Delsarte–Yudin bounds for 33 particles on the sphere S²¹ with the Riesz repulsion 1/r⁵

N = 33 classical particles lie on the unit sphere in ℝ²², and r is the chord between two. The energy E sums 1/r⁵ over all 528 pairs, and E₀ is its minimum.

Bounds are rounded outwards (lower ones down, upper ones up). Gaps come from the printed bounds.

With t = x·y = 1 − r²/2, a pair has f(t) = 1/(2 − 2t)^(5/2). The zonal polynomials of S²¹ are P₁ = t, P₂ = (22t² − 1)/21, P₃ = (8t³ − t)/7, P₄ = (208t⁴ − 48t² + 1)/161, … By the addition theorem, each structure factor S_k = 1 + (2/33) Σ_pairs P_k(t) is a sum of squares. For h = Σ c_k P_k,
E = 544.5 c₀ − 16.5 h(1) + Σ_pairs (f − h) + 16.5 Σ_(k≥1) c_k S_k,
so E₀ ≥ 544.5 c₀ − 16.5 h(1) if h ≤ f and c₁, c₂, … ≥ 0.

Where should h touch f? The uniform moments are ⟨t^j⟩ = 0, 1/22, 0, … If S₁ to S_m vanished, a particle's 32 partners would have Σ t^j = 33⟨t^j⟩ − 1 = −1, 1/2, −1, … up to j = m. Rule m, the Gauss or Radau quadrature for these sums, puts w partners at each root t of a polynomial. As f's derivatives are nonnegative, its Hermite interpolant there is an h ≤ f. Each has c_k ≥ 0, and proves E₀ ≥ 16.5 Σ w f. The last column is the rule's own 1 + Σ w P_(m+1)(t), which no real configuration can make negative. All entries are calculated from the unrounded t and w.
m | polynomial | t (w) | f(t) | lower bound | S_(m+1)
1 | 32t + 1 | −1/32 (32) | 0.1637 | 86.42 | −0.49
2 | (t + 1)(62t + 1) | −1 (0.49), −0.016 (31.51) | 0.03125, 0.1698 | 88.553 | 0.58
At m = 3, 20t² + 42t + 1 has a root outside (−1, 1). Rule 2 has S₄ = 1.7, S₅ = 0.49, S₆ = 1.5, S₇ = 0.51, S₈ = 1.5, and nothing negative up to k = 14, so by duality those degrees add nothing.

For an explicit h of degree 2, round the nodes to −1, 0, 0 (doubled where h is tangent). Calculated unrounded and shown to 6 decimals, f's divided differences are
order 0: 0.03125, 0.176777, 0.176777
order 1: 0.145527, 0.441942
order 2: 0.296415
h = 0.03125 + 0.145527(t + 1) + 0.296415(t + 1)t
= 0.176777 + 0.441942t + 0.296415t²
= 0.19025 + 0.441942 P₁ + 0.282942 P₂.
Here f − h = (t + 1)t² f⁽³⁾(ξ)/6 ≥ 0, h(1) = 0.91513 and E₀ ≥ 88.49.

The best of 1000 numerical descents has, numerically, 2 kinds of site (20 + 13). Its pairs lie at t = −1 (×10), −1/12 (×78), 0 (×440), where f = 0.03125, 0.1447, 0.1768. Its verified energy gives 88.553 ≤ E₀ ≤ 89.383. Random positions average 119.13, so the correlation energy (the amount that the upper bound saves) is 29.75. Relative to the correlation energy, the gap is 10% at degree 1 and 2.8% at 2.

Of the remaining gap of 0.830, Σ (f − h) supplies 22.1% (all shares are uncertified, and from unrounded values). Here the trial's pairs are assigned to the relaxed optimum's nearest shell in t:
r | partners, relaxed | partners, trial | share of gap
1.426 | 31.5 | 31.39 | 22.1%
2.000 | 0.49 | 0.61 | under 0.1%
The S_k supply 77.9%. Forbidding P_k at degree 2 adds the last column to the relative gap. A 0 means zero within the solvers' tolerance.
k | c_k | relaxed S_k | trial S_k | share of gap | loss
1 | 0.427 | 0 | 0 | 0% | 242%
2 | 0.269 | 0 | 0.15 | 77.9% | 7.1%

No slack term can exceed the gap, so a ground state has every r ≥ 0.94 (by interval bounds on the last f − h; the trial's least is 1.414) and S₁ ≤ 0.830/(16.5c₁) ≤ 0.12, or |Σx| ≤ 2.0.